A sum of squares for the transverse-field Ising model on a graph of five sites and six bonds

Each site has a spin ½ with Pauli matrices X, Y, Z, and a string is a product of these. Enclose the lowest eigenvalue E₀ of
  (a) H = Z₁Z₂ + Z₁Z₃ + 4Z₂Z₃ + Z₂Z₄ + Z₃Z₄ + 2Z₃Z₅ − 2X₁ − 3X₂ − 4X₃ − 2X₄ − 2X₅
  (b) H = 2Z₁Z₂ + 2Z₁Z₃ + Z₂Z₃ + 2Z₂Z₄ + 2Z₃Z₄ + 3Z₃Z₅ − X₁ − X₂ − 5X₃ − X₄ − X₅

Bounds are rounded outwards (lower ones down, upper ones up). Unless stated otherwise, percentages come from the rounded numbers as printed.

(a) Giving each term its own lowest eigenvalue, E₀ ≥ −23. The aim is to write the energy as a constant plus squares A†A, whose means cannot be negative. H is unchanged by the site permutation (1 4). Average the ground state over the group that this generates, and write ≃ between operators that then have equal means. Then H ≃ 2Z₁Z₂ + 2Z₁Z₃ + 4Z₂Z₃ + 2Z₃Z₅ − 4X₁ − 3X₂ − 4X₃ − 2X₅. In A†A, two strings with real coefficients leave a cross term only if they commute, and a relative factor i reverses that. Take
  A₁ = 9 + Z₁Z₃ + 4Z₂Z₃ − 8X₃ + 3iY₃Z₅
    A₁†A₁ = 171 + 18Z₁Z₃ + 72Z₂Z₃ − 144X₃ + 8Z₁Z₂ + 6Z₁X₃Z₅ + 24Z₂X₃Z₅ + 48Z₃Z₅
  A₂ = 3 − 3X₄ + iZ₂Y₄ + iZ₃Y₄
    A₂†A₂ = 20 − 18X₄ + 6Z₂Z₄ + 6Z₃Z₄ + 2Z₂Z₃ ≃ 20 − 18X₁ + 6Z₁Z₂ + 6Z₁Z₃ + 2Z₂Z₃
  A₃ = 3 + 6Z₂Z₃ + Z₃Z₄ − 5iY₂Z₃ − iY₃Z₅
    A₃†A₃ = 72 + 36Z₂Z₃ + 6Z₃Z₄ + 12Z₂Z₄ − 60X₂ − 12Z₂X₃Z₅ − 2X₃Z₄Z₅ ≃ 72 + 36Z₂Z₃ + 6Z₁Z₃ + 12Z₁Z₂ − 60X₂ − 12Z₂X₃Z₅ − 2Z₁X₃Z₅
  A₄ = 6 + 2Z₃Z₅ − 5X₅
    A₄² = 65 + 24Z₃Z₅ − 60X₅
Let W = 3A₁†A₁ + 24A₂†A₂ + 6A₃†A₃ + 4A₄², and compare it with the energy term by term:
operator | coefficient in W | in 120H
Z₁Z₂ | 3·8 + 24·6 + 6·12 = 240 | 240
Z₁Z₃ | 3·18 + 24·6 + 6·6 = 234 | 240
Z₂Z₃ | 3·72 + 24·2 + 6·36 = 480 | 480
Z₃Z₅ | 3·48 + 4·24 = 240 | 240
X₁ | 24·(−18) = −432 | −480
X₂ | 6·(−60) = −360 | −360
X₃ | 3·(−144) = −432 | −480
X₅ | 4·(−60) = −240 | −240
Z₁X₃Z₅ | 3·6 + 6·(−2) = 6 | 0
Z₂X₃Z₅ | 3·24 + 6·(−12) = 0 | 0
1 | 3·171 + 24·20 + 6·72 + 4·65 = 1685 | 0
So 120H ≃ W − 1685 + 6Z₁Z₃ − 48X₁ − 48X₃ − 6Z₁X₃Z₅. As ⟨W⟩ ≥ 0 and no string's mean exceeds 1 in size, E₀ ≥ (−1685 − 6 − 48 − 48 − 6)/120 = −1793/120 ≥ −14.9417.

For an upper bound, take these blocks side by side (unnormalized, with Z = 1 on ↑):
  |↑⟩ + |↓⟩ on site 1, with ⟨X₁⟩ = 1, ⟨Z₁⟩ = 0
  3|↑↑↑⟩ + 3|↑↑↓⟩ + 6|↑↓↑⟩ + 4|↑↓↓⟩ + 4|↓↑↑⟩ + 6|↓↑↓⟩ + 3|↓↓↑⟩ + 3|↓↓↓⟩ on sites 2, 3 and 5, with ⟨X₂⟩ = ⟨X₃⟩ = 6/7, ⟨Z₂⟩ = ⟨Z₃⟩ = 0, ⟨X₅⟩ = 33/35, ⟨Z₂Z₃⟩ = −17/35, ⟨Z₃Z₅⟩ = −2/7
  |↑⟩ + |↓⟩ on site 4, with ⟨X₄⟩ = 1, ⟨Z₄⟩ = 0
A term's mean is the product of its parts' means in the blocks. This gives ⟨H⟩ = 4·(−17/35) + 2·(−2/7) − 2 − 3·(6/7) − 4·(6/7) − 2 − 2·(33/35) = −72/5 = −14.4.

Hence −14.9417 ≤ E₀ ≤ −14.4, a gap of 3.8% of the trial energy's depth below the spectrum's mean (at 0). Numerically (uncertified) E₀ ≈ −14.5831, so the lower bound has 66% of the slack. Of the unrounded lower bound's slack in the ground state, in shares rounded to add up, the squares in turn hold 9%, 22%, 13%, 7%, and the leftover terms 49%.

(b) Term by term, E₀ ≥ −21. Average as before. Then H ≃ 4Z₁Z₂ + 4Z₁Z₃ + Z₂Z₃ + 3Z₃Z₅ − 2X₁ − X₂ − 5X₃ − X₅. Take
  A₁ = 12 + 8Z₁Z₂ + 4Z₁Z₃ − 4X₁ − 2X₂ + iY₂Z₃
    A₁†A₁ = 245 + 192Z₁Z₂ + 96Z₁Z₃ − 96X₁ − 48X₂ + 68Z₂Z₃ + 16X₁X₂
  A₂ = Z₁Y₂ − 2Y₂Z₄ + Z₂Y₄
    A₂² = 6 − 4Z₁Z₄ − 4X₂X₄ ≃ 6 − 4Z₁Z₄ − 4X₁X₂
  A₃ = 1 + 6Z₁Z₃ − 5iZ₁Y₃ + Z₁Z₄ + 3Z₁Z₅
    A₃†A₃ = 72 + 12Z₁Z₃ + 2Z₁Z₄ + 6Z₁Z₅ − 60X₃ + 12Z₃Z₄ + 36Z₃Z₅ + 6Z₄Z₅ ≃ 72 + 24Z₁Z₃ + 2Z₁Z₄ + 12Z₁Z₅ − 60X₃ + 36Z₃Z₅
  A₄ = 3 − 2X₅ − Z₁Z₅ − Z₄Z₅
    A₄² = 15 − 12X₅ − 6Z₁Z₅ − 6Z₄Z₅ + 2Z₁Z₄ ≃ 15 − 12X₅ − 12Z₁Z₅ + 2Z₁Z₄
Let W = A₁†A₁ + 4A₂² + 4A₃†A₃ + 4A₄²:
operator | in W | in 48H
Z₁Z₂ | 192 | 192
Z₁Z₃ | 96 + 4·24 = 192 | 192
Z₂Z₃ | 68 | 48
Z₃Z₅ | 4·36 = 144 | 144
X₁ | −96 | −96
X₂ | −48 | −48
X₃ | 4·(−60) = −240 | −240
X₅ | 4·(−12) = −48 | −48
X₁X₂ | 16 + 4·(−4) = 0 | 0
Z₁Z₄ | 4·(−4) + 4·2 + 4·2 = 0 | 0
Z₁Z₅ | 4·12 + 4·(−12) = 0 | 0
1 | 245 + 4·6 + 4·72 + 4·15 = 617 | 0
So 48H ≃ W − 617 − 20Z₂Z₃. Thus E₀ ≥ (−617 − 20)/48 = −637/48 ≥ −13.2709.

For an upper bound, take these blocks side by side:
  |↑↑↓⟩ + |↓↑↑⟩ + 7|↓↑↓⟩ + |↓↓↓⟩ on sites 1, 2 and 4, with ⟨X₁⟩ = ⟨X₂⟩ = ⟨X₄⟩ = 7/26, ⟨Z₁⟩ = ⟨Z₄⟩ = −25/26, ⟨Z₂⟩ = 25/26, ⟨Z₁Z₂⟩ = ⟨Z₂Z₄⟩ = −12/13
  |↑↑⟩ + 5|↑↓⟩ + |↓↑⟩ + 2|↓↓⟩ on sites 3 and 5, with ⟨X₃⟩ = 22/31, ⟨Z₃⟩ = 21/31, ⟨X₅⟩ = 14/31, ⟨Z₃Z₅⟩ = −21/31
This gives ⟨H⟩ = 2·(−12/13) + 2·(−25/26)·(21/31) + (25/26)·(21/31) + 2·(−12/13) + 2·(21/31)·(−25/26) + 3·(−21/31) − 7/26 − 7/26 − 5·(22/31) − 7/26 − 14/31 = −5032/403 ≤ −12.4863.

Hence −13.2709 ≤ E₀ ≤ −12.4863, a gap of 6.3% of the trial energy's depth below the spectrum's mean (at 0). Numerically E₀ ≈ −12.6598, so the lower bound has 78% of the slack. The squares hold 24%, 16%, 22%, 11%, and the leftover terms 27%.